The spin of five strongly repelling electrons on a seven-site cluster with 10 bonds

The seven sites have one orbital each, and the 10 bonds are 1–2–3–4, 6–7, 1–3, 1–4, 1–6, 1–7, 2–4 and 3–5. The Hamiltonian is H = −t Σ hᵢⱼ + U Σ nᵢ↑nᵢ↓, where hᵢⱼ = Σσ (c†ᵢσ cⱼσ + h.c.) hops along a bond. Here t = 1, so energies are in units of t.

This finite Hubbard model holds five electrons, and E(S) is its lowest energy with total spin S. Which spin does the ground state have at large U, and from which U on can that be proved?

Each U that suffices for the proof is rounded up, as are bounds marked ≤. Ratios come from the printed numbers.

The one-electron levels are −3.32340, −1.41421, −0.35793, 1 (twice), 1.41421 and 1.68133. The fully polarized state fills the lowest five, for an energy of −3.0955 at any U. Let T be the hopping, P project on states with no doubly occupied site, and Q = 1 − P. At U = ∞ only PTP is left.

S | multiplets in P | in Q | lowest of T | lowest of PTP
1/2 | 105 | 385 | −9.8332 | −4.8747
3/2 | 84 | 140 | −7.4189 | −4.5367
5/2 | 21 | 0 | −3.0955 | −3.0955

The doublet wins at U = ∞, and since that state feels no repulsion, its energy E* ≈ −4.8747 is an upper bound at every U. For another spin, let γ be the height of PTP above E*, and κ the depth of T below E*, so that Q(H − E*)Q ≥ U − κ. With B = QTP, the Schur complement shows that this spin lies above E* once U > κ + ‖B(PTP − E*)⁻¹B†‖, and more crudely once U > κ + ‖B‖²/γ. For S = 3/2 the crude value is about 2.5442 + 15.28/0.3380. Keeping all of QHQ gives the exact U at which the spin passes E*. Each value is rounded up and verified (0.04 s in all), and covers every larger U. S = 5/2 has no states in Q, and stays above E*.

S | κ | γ | ‖B‖² | U that suffices: crude | with the resolvent | with all of QHQ
3/2 | 2.5442 | 0.3380 | 15.28 | 47.8 | 44.1 | 38.1

So the ground state is a doublet for every U ≥ 38.1. The crude test asks for 1.25 times that, and the resolvent for 1.16 times. The doublet's own energy is lower at finite U, and an upper bound found at one U holds for all smaller U. Using it in place of E* extends the proof a step at a time.

from U | E(1/2) ≤ | first other spin to reach it | proved down to U
38.1 | −5.3763 | 3/2 | 13.1
13.1 | −6.1676 | 3/2 | 4.53
4.53 | −7.5307 | none | 0

Together these prove S = 1/2 for all U ≥ 0. Uncertified values of E(S) − E*, for the spins that depend on U, are:

U | S = 1/2 | S = 3/2
1 | −4.246 | −2.158
2 | −3.669 | −1.846
5 | −2.519 | −1.215
10 | −1.597 | −0.685
20 | −0.903 | −0.259
50 | −0.388 | 0.075
100 | −0.198 | 0.203

Other electron numbers N < 7 go the same way. Near ties at U = ∞ are left undecided.

N | E* | other S | κ | γ | ‖B‖² | U with the resolvent | with all of QHQ
2 | −5.1793 (S = 0) | 1 | −0.4417 | 0.4417 | 0.00 | 0 | 0
3 | −5.8150 (S = 1/2) | 3/2 | −0.7195 | 0.7195 | 0.00 | 0 | 0
4 | −5.6781 (S = 0) | 1 | 2.7408 | 0.0282 | 15.61 | 516 | 510
4 | the same | 2 | −1.5826 | 1.5826 | 0.00 | 0 | 0
6 | −2.669 (S = 0 or 1, within 0.01) | – | – | – | – | – | –